How far apart must charges 1 and −2 be to hold a σ electron?

In atomic units and in the continuum, h = −∇²/2 − 1/r₁ + 2/r₂, with the centres fixed R apart. Bound R*, the infimum of the R at which h has a negative level with angular momentum 0 about the axis.

Bounds within the proof are rounded outwards (lower ones down, upper ones up), with P's coefficients rounded down. Gaps come from the printed bounds.

1. A positive supersolution. Put ξ = (r₁ + r₂)/R, η = (r₂ − r₁)/R, y = 1/(ξ + 1), x = (1 − η)/2 and ψ = yˢe^(βη)P(x). Then hψ/ψ is a positive multiple of GP/P − f, with
f = s(s − 1) − 2s²y − Rξ and GP = x(1 − x)(4βP′ − 4β²P − P″) + (1 − 2x)((2β − 3R)P − P′).
By Barta's inequality, P > 0 and GP ≥ P·sup f prove h ≥ 0 at this angular momentum. That carries over to all smaller R, since in units of R the operator R²h is linear in R, and purely kinetic at R = 0. x runs over [0, 1], where a polynomial is nonnegative if its coefficients' running sums are. Each P below has positive running sums.
At R = 2.9, s = 2.9 gives f = 8.41 − 16.82y − 2.9/y ≤ 8.41 − 2√(16.82·2.9) ≤ −5.55. With β = 1.6, P = 1 has GP + 5.55P = 0.05 + 0.76x + 10.24x², with running sums 0.05, 0.81, 11.05.
At R = 3.2, s = 3 gives f = 9.2 − 18y − 3.2/y ≤ 9.2 − 2√(18·3.2) ≤ −5.97. With β = 1.4, P = 1 − 0.83x has GP + 5.97P = 0.1409x + 7.7072x² − 6.5072x³, with running sums 0, 0.1409, 7.8481, 1.3409.
At R = 3.3, s = 3.1 gives f = 9.81 − 19.22y − 3.3/y ≤ 9.81 − 2√(19.22·3.3) ≤ −6.11. With β = 1.7, P = 1 − 0.39x − 0.46x² has GP + 6.11P = 0.0001x + 4.8138x² + 1.0852x³ − 5.3176x⁴, with running sums 0, 0.0001, 4.8139, 5.8991, 0.5815.
At R = 3.4, s = 3.1 gives f = 9.91 − 19.22y − 3.4/y ≤ 9.91 − 2√(19.22·3.4) ≤ −6.25. With β = 2.2, P = 1 + 0.45x − 0.68x² − 0.5x³ has GP + 6.25P = 0.0225x + 0.054x² + 6.5318x³ + 3.9152x⁴ − 9.68x⁵, with running sums 0, 0.0225, 0.0765, 6.6083, 10.5235, 0.8435.

2. A bound state at R = 3.8. Take e^(−1.4ξ)Y with Y = 1 + 3.2η + 5η² + 3η³. The volume element is (ξ² − η²)dξ dη. So for charges Z₁ and Z₂ and a decay rate w in ξ, ⟨h⟩ = 2⟨w²(ξ² − 1) + (1 − η²)Y′²/Y² − R(Z₁ + Z₂)ξ − R(Z₁ − Z₂)η⟩/(R²⟨ξ² − η²⟩), with separate averages over ξ and η. The weight e^(−2.8ξ) on ξ > 1 gives ⟨ξ⟩ = 19/14 and ⟨ξ²⟩ = 193/98. Also
Y² = 1 + 6.4η + 20.24η² + 38η³ + 44.2η⁴ + 30η⁵ + 9η⁶ and (1 − η²)Y′² = 10.24 + 64η + 147.36η² + 116η³ − 76.6η⁴ − 180η⁵ − 81η⁶.
The weight Y² has mean 9383/525 on |η| < 1, and gives ⟨η⟩ = 7360/9383, ⟨η²⟩ = 2791/4265 and ⟨(1 − η²)Y′²/Y²⟩ = 17046/9383. So
⟨h⟩ ≈ 2(1.4²·0.96939 + 1.81669 + 3.8·1.35714 − 11.4·0.784397)/(3.8²(1.96939 − 0.654396)), and ⟨h⟩ ≤ −0.0071. The continuum starts at 0, so there is a level.

Result: 3.4 ≤ R* ≤ 3.8. Relative to the upper bound, 3.8, the gaps are 23.7% (degree 0), 15.8% (degree 1), 13.2% (degree 2) and 10.5% (degree 3).